The first gap of a non-separable two-dimensional optical lattice, without searching the zone

An atom in the infinite continuum has H = −(∂x² + ∂y²) + V, of period 2π in each coordinate, with

V = −0.4 C₁ − 0.4 C₂ − 0.2 C₃
C₁ = cos x
C₂ = cos y
C₃ = cos x cos y

All quantities are dimensionless, and Eₙ(k) is the nth Bloch level. Bound Δ = min E₂(k) − max E₁(k).

Bounds are rounded outwards (lower ones down, upper ones up). Percentages and bounds on Δ come from the printed numbers.

First compare with separable potentials. For factors in [−1, 1], a product falls short of 1 by at most the sum of their shortfalls, and is at most the mean of their squares. Both bounds are exact at the origin:

−1 + cos x + cos y ≤ C₃ ≤ 1/2 + (1/4) cos 2x + (1/4) cos 2y
V ≥ V₋ = −0.1 − 0.4 cos x − 0.05 cos 2x − 0.4 cos y − 0.05 cos 2y
V ≤ V₊ = 0.2 − 0.6 cos x − 0.6 cos y

Their bands are sums of one-dimensional bands, whose edges are periodic or antiperiodic levels. Leaving out the constants:

axis | V₋: band 1 starts above | V₋: band 2 starts above | V₊: band 1 ends below
x | −0.078 | 0.432 | −0.088
y | −0.078 | 0.432 | −0.088

So E₁ ≤ 0.2 − 0.088 − 0.088 = 0.024 and, exciting along x, E₂ ≥ −0.1 + 0.432 − 0.078 = 0.254. That proves Δ ≥ 0.23.

Next put walls at x, y = ±π. Every Bloch state is allowed by free (Neumann) walls, and every state within hard (Dirichlet) walls obeys any Bloch condition. So at all k, E₂ is at least the second free level N₂, and E₁ at most the first hard level D₁. The box's states separate by parity. Term by term, V ≥ v = −(0.4×1 + 0.4×1 + 0.2×1) = −1.

The factor cosⁿ(x/2) vanishes on the walls, and has ⟨−∂x²⟩ = n²/(8n − 4) and ⟨cos hx⟩ = n!²/[(n − h)!(n + h)!]. The product with n = 2 and 2 has kinetic energy 1/3 + 1/3, and ⟨C₁⟩ = 2/3, ⟨C₂⟩ = 2/3 and ⟨C₃⟩ = 4/9. So D₁ ≤ 0.045.

N₂ is the least of the second all-even free level and the other parities' lowest ones. To see how one is bounded, take the lowest that is odd only in x.

function | kinetic energy t | mean square
f₁ = sin(x/2) | 0.25 | 1/2
f₂ = sin(x/2) cos y | 1.25 | 1/4
f₃ = sin(3x/2) | 2.25 | 1/2
f₄ = sin(3x/2) cos y | 3.25 | 1/4
f₅ = sin(x/2) cos 2y | 4.25 | 1/4
f₆ = sin(3x/2) cos 2y | 6.25 | 1/4

C₁f₁ = −(1/2) f₁ + (1/2) f₃
C₂f₁ = f₂
C₃f₁ = −(1/2) f₂ + (1/2) f₄
Vf₁ = 0.2 f₁ − 0.3 f₂ − 0.2 f₃ − 0.1 f₄
C₁f₂ = −(1/2) f₂ + (1/2) f₄
C₂f₂ = (1/2) f₁ + (1/2) f₅
C₃f₂ = −(1/4) f₁ + (1/4) f₃ − (1/4) f₅ + (1/4) f₆
Vf₂ = −0.15 f₁ + 0.2 f₂ − 0.05 f₃ − 0.2 f₄ − 0.15 f₅ − 0.05 f₆

Orthogonal to f₁ and f₂, H ≥ t + v ≥ 2.25 − 1 = 1.25. So E = 0.34 is a lower bound if the Schur complement of H − E on f₁ and f₂ is nonnegative. Each other function lowers that by at most the product of its couplings over t + v − E, which leaves 1/2 × [[a, b], [b, c]], with
a = 0.11 − 0.04/0.91 − 0.005/1.91 ≥ 0.063
c = 0.555 − 0.0025/0.91 − 0.02/1.91 − 0.01125/2.91 − 0.00125/4.91 ≥ 0.537
|b| = |−0.15 − 0.01/0.91 − 0.01/1.91| ≤ 0.167
As a > 0 and ac ≥ b², this level is at least 0.34. That is above the 0.254 from V₋.

In large bases of sines and cosines, Ritz's method and a Schur complement, with V ≥ −1 on the omitted functions, give:

walls | first function | its energy | lowest level | second level
free | 1 | 0 | [−0.182, −0.181] | [0.927, 0.928]
free | sin(y/2) | 0.45 | [0.37560, 0.37561] | –
free | sin(x/2) | 0.45 | [0.37560, 0.37561] | –
free | sin(x/2) sin(y/2) | 0.85 | [0.823, 0.824] | –
hard | cos(x/2) cos(y/2) | 0.05 | [−0.00766, −0.00765] | –

So N₂ ≥ 0.37560, from the sin(x/2) level, D₁ ≤ −0.00765, and Δ ≥ 0.38325. Conversely, E₂ ≤ 0.37561 at k = (1/2, 0) and E₁ ≥ −0.00766 at (1/2, 1/2), so Δ ≤ 0.38327. Reflected in the walls, a box's states are Bloch states, and here the walls lose nothing within the precision. Smaller bases, with at least one function for each level, fall short of that upper bound on Δ as follows.

kinetic energy up to | free functions | N₂ ≥ | D₁ ≤ | Δ ≥ | relative shortfall | time
1 | 6 | 0.10 | 0.06 | 0.04 | 90% | 16 ms
2.5 | 13 | 0.3717 | −0.0054 | 0.3771 | 1.6% | 32 ms
5 | 22 | 0.37555 | −0.00736 | 0.38291 | 0.094% | 17 ms
10 | 39 | 0.37560 | −0.00765 | 0.38325 | 0.0052% | 27 ms

Moving one pair of walls to 0 and 2π gives N₂ ≥ −0.091 and D₁ ≤ 0.502 for x; N₂ ≥ −0.091 and D₁ ≤ 0.502 for y. Each of these fails to separate the bands.